Six spin-½ electrons on Haldane's sphere at 2l = 9 with V₀ and V₁ repulsion, total spin 0

N = 6 spin-½ electrons share the 10 orbitals of one Landau level on a sphere, a finite shell with l = 9/2. That is one flux quantum above the value 2l = (3/2) N − 1 of the singlet ν = 2/3 state. With n_m the number of pairs of angular momentum 2l − m (spin triplets for odd m, singlets otherwise), and Haldane's pseudopotentials V_m as coefficients,
H = n₀ + n₁.
Bound the lowest energy E with total spin S = 0.

After allowing for any numerical error, bounds are rounded outwards (lower ones down, upper ones up), and the certificate's constant down. Gaps come from the printed numbers.

The 10 numbers n_m ≥ 0 sum to 15, of which S(S + 1)/2 + 3N(N − 2)/8 = 9 are triplets. Spread evenly over the pair states they give 5.47, the mean energy of all 4,950 states with S = S_z = 0. The best S = 0 vector in 900 occupation states (30 ms) gives E ≤ 1.78. Gaps to the upper bound are given as shares of the 3.69 gained below that mean.

Minimizing ⟨H⟩ over mean n_m, under conditions that every state obeys, bounds E from below. The rank-k density multipole has the square G_k = 6 + 2 Σ R_k(m) n_m ≥ 0, where the 6j symbol in R_k(m) = 10(−1)^m{9/2 9/2 9−m; 9/2 9/2 k} makes it a polynomial in x = (9 − m)(10 − m)/49.5 − 1: R₁ = x, R₂ = (99 x² + 2 x − 33)/64. The spin density gives G′_k = 18 + 2 (Σ_triplet − 3 Σ_singlet) R_k n_m ≥ 0.
The G_k with k ≤ 1 leave the bound at the trivial 0.
With G₁ and G₂ alone, the minimum 0.01 has n₀ ≈ 0.0136, n₂ ≈ 5.99, n₃ = 558/91 and n₉ = 261/91, where R₂ ≈ 0.545, −0.485, −0.485, 1.000 and G₁ = G₂ = 0.
With G₁, …, G₃ alone, the minimum 0.05 has n₀ ≈ 0.0515, n₂ ≈ 5.95, n₃ ≈ 6.01, n₇ ≈ 0.620 and n₉ ≈ 2.37, where R₃ ≈ 0.294, −0.261, 0.186, −0.348, −1.000 and G₁ = G₂ = G₃ = 0.
Each row gives the bound, and the multipole that its minimum violates most (relative to its constant term), both from unrounded n_m.
conditions | E ≥ | gap | worst multipole | time
G_k, k ≤ 1 | 0.00 | 48% | G₂ = −6.7 | <1 ms
G_k, k ≤ 2 | 0.01 | 48% | G₇ = −2.0 | <1 ms
G_k, k ≤ 3 | 0.05 | 47% | G′₅ = −3.5 | <1 ms
G_k, k ≤ 4 | 0.05 | 47% | G′₅ = −3.5 | <1 ms
G_k, k ≤ 5 | 0.05 | 47% | G′₅ = −3.5 | <1 ms
G_k, k ≤ 6 | 0.05 | 47% | G′₅ = −3.5 | <1 ms
G_k, k ≤ 8 | 0.05 | 47% | G′₅ = −3.2 | 1 ms
all G_k, G′_k | 0.14 | 44% | all ≥ 0 | 3 ms

A rounded certificate for the full linear program subtracts
0.356 G₁ + 0.218 G₂ + 0.026 G′₅ + 0.14 (triplets − 9)
from H, leaving the constant −2.6520 and pair energies ≥ 0.1855. So E ≥ 15·0.1855 − 2.6520 ≥ 0.13. The best trial state's excess of 1.65 over that sits, by unrounded values, in G₂ (32%), G′₅ (16%), n₁ (15%), n₅ (11%), G₁ (11%) and n₄ (8%), with the other 7% in smaller terms. The unrounded certificate, which isn't printed, proves the stronger 0.14.

For cubic O, O†O + OO† has no three-body part, so it constrains the n_m too. Its positivity for O = a†a†a† (T1: 22 blocks up to 3×3, 20 ms) leaves the bound as it is. Adding O = a†a†a (T2: 27 blocks up to 10×10, 70 ms) gives 0.77 (gap 27%). In all, 0.77 ≤ E ≤ 1.78, with the lower bound from the run with T2, whose own certificate isn't printed.

The mean n_m at each optimum, and the structure factor from all the unrounded n_m (uncertified):
m | x | spread evenly | linear program | + T1, T2 | best trial
0 | 0.82 | 2.07 | 0.14 | 0.78 | 1.21
1 | 0.45 | 3.40 | 0 | 0.00 | 0.56
2 | 0.13 | 1.64 | 5.86 | 4.22 | 3.26
3 | −0.15 | 2.60 | 5.73 | 5.67 | 4.64
4 | −0.39 | 1.20 | 0 | 0.56 | 0.87
5 | −0.60 | 1.80 | 0 | 1.13 | 1.95
6 | −0.76 | 0.76 | 0 | 0.00 | 0.36
7 | −0.88 | 1.00 | 2.08 | 1.50 | 1.53
8 | −0.96 | 0.33 | 0 | 0.44 | 0.30
9 | −1.00 | 0.20 | 1.18 | 0.70 | 0.32
G_k/6 for k = 1, …, 9, linear program: 0, 0, 0.22, 2.65, 1.43, 0.81, 0.60, 1.14, 0.21.
+ T1, T2: 0.00, 0.18, 0.78, 2.29, 1.19, 0.78, 0.62, 0.82, 0.56.
Best trial: 0.08, 0.41, 1.07, 1.70, 1.21, 0.78, 0.75, 0.70, 0.65.

The same conditions, spin by spin:
S | E ≥ | E ≤
0 | 0.77 | 1.78
1 | 0.93 | 1.99
2 | 1.61 | 2.82
3 | 3.19 | 3.41
The ground state must have S = 0, 1 or 2. A Zeeman term −B S_z forces S = 3 when B > 1.80, and can't when 0 ≤ B < 0.60.